Ising network of five spins with a mode that stretches two bonds

With Pauli matrices X, Y, Z, and no cut-off on the quanta, whose energy is the unit,
H = h + a†a + gV(a + a†), g = 0.8,
h = X₁ + X₂ + X₃ + X₄ + X₅ − 0.25(Z₁Z₂ + Z₂Z₃ + Z₂Z₄ + Z₂Z₅ + Z₄Z₅),
V = Z₂Z₃ + Z₄Z₅.
Enclose the lowest energy E.

Bounds are rounded outwards (lower ones down, upper ones up). Gaps come from the printed numbers.

h has the lowest level −5.085. With |A|² = A†A, dropping |a + gV|² leaves h − 0.64V² ≥ −6.604, where
V² = 2 + 2Z₂Z₃Z₄Z₅.
The bound ignores the commutators
C = [h, V] = −2i(Y₂Z₃ + Z₂Y₃ + Y₄Z₅ + Z₄Y₅),
D = [V, C] = −4(X₂ + X₃ + X₄ + X₅),
C†C = 16 + 8(X₂X₃ + X₄X₅) + 8(Y₂Z₃Y₄Z₅ + Y₂Z₃Z₄Y₅ + Z₂Y₃Y₄Z₅ + Z₂Y₃Z₄Y₅).

Eigenstates have ⟨[H, Va]⟩ = ⟨(C − V)a − gV²⟩ = 0. Adding cg times this and its adjoint turns the square into |a + g(1 − c)V − gcC|², and leaves h − g²[(1 + c²)V² − c(1 − c)D + c²C†C]. Its lowest level, a lower bound on E for any c, is at least −6.209 at c = 0.05, −5.953 at 0.1, −5.852 at 0.15, −5.987 at 0.2 and −6.581 at 0.25 (near the best of eleven values tried, 20 ms in all). For c = 0.15 the operator is
h − 0.6544V² + 0.0816D − 0.0144C†C = −1.5392 + X₁ + 0.6736(X₂ + X₃ + X₄ + X₅) − 0.25(Z₁Z₂ + Z₂Z₃ + Z₂Z₄ + Z₂Z₅ + Z₄Z₅) − 0.1152(X₂X₃ + X₄X₅) − 0.1152(Y₂Z₃Y₄Z₅ + Y₂Z₃Z₄Y₅ + Z₂Y₃Y₄Z₅ + Z₂Y₃Z₄Y₅) − 1.3088Z₂Z₃Z₄Z₅.

The adiabatic bound works with the coordinate q = (a + a†)/2 instead. The zero-point energy of an oscillator of frequency κ gives a†a ≥ (1 − κ²)q² − (1 − κ)/2, and what is left can be minimized at each q. The lowest level of h + 1.6qV is concave in q, so it lies above its chords, and its slope is at most 3.2 in size. At q = −2, −1.75, …, 2 it is at least −9.177, −8.478, −7.804, −7.165, −6.572, −6.043, −5.601, −5.273, −5.085, −5.055, −5.186, −5.461, −5.855, −6.343, −6.899, −7.507, −8.154. With κ = 0.15 the worst piece is −3.97 + 2.556q + 0.9775q² − 0.425, at q ≈ −1.307, so E ≥ −6.066. A finer and wider grid gives −6.063 at κ = 0.15, and a coherent state at q = −1.25 gives E ≤ −5.601.

Ritz gives −5.382 with 1 quantum, −5.526 with 2, −5.672 with 4 and −5.71728 with 8. From below, E ≥ x if every 32×32 pivot Fₙ = h + n − x − (n + 1)g²VFₙ₊₁⁻¹V is positive, where a completed square shows Fₙ ≥ n/2 for large n. With that and Ritz at 25 quanta, E is in [−5.7178009, −5.7178008] (80 ms). Relative to the shift from h's level (≈ 0.633) the gaps are 140% (square), 21% (commutator) and 55% (adiabatic).

uncertified means | h | V² | D | C†C
lowest level at c = 0 | −4.88 | 2.69 | 14.51 | 22.27
at c = 0.15 | −4.58 | 2.93 | 12.27 | 24.95
Ritz state, with ⟨a†a⟩ ≈ 1.2 | −4.27 | 2.98 | 10.87 | 29.90

As g varies, with the lower bounds on the left:
g | square | commutator (c) | adiabatic (κ) | E | coherent state
0.2 | −5.168 | −5.118 (0.15) | −5.163 (0.9) | [−5.105, −5.104] | −5.087
0.4 | −5.425 | −5.223 (0.15) | −5.296 (0.7) | [−5.170, −5.169] | −5.102
0.6 | −5.888 | −5.430 (0.15) | −5.530 (0.4) | [−5.318, −5.317] | −5.170
0.8 | −6.604 | −5.852 (0.15) | −6.063 (0.15) | [−5.718, −5.717] | −5.601
1.2 | −9.010 | −8.364 (0.1) | −8.696 (0.05) | [−8.229, −8.228] | −8.206
1.6 | −12.946 | −12.531 (0.05) | −12.991 (0) | [−12.497, −12.496] | −12.489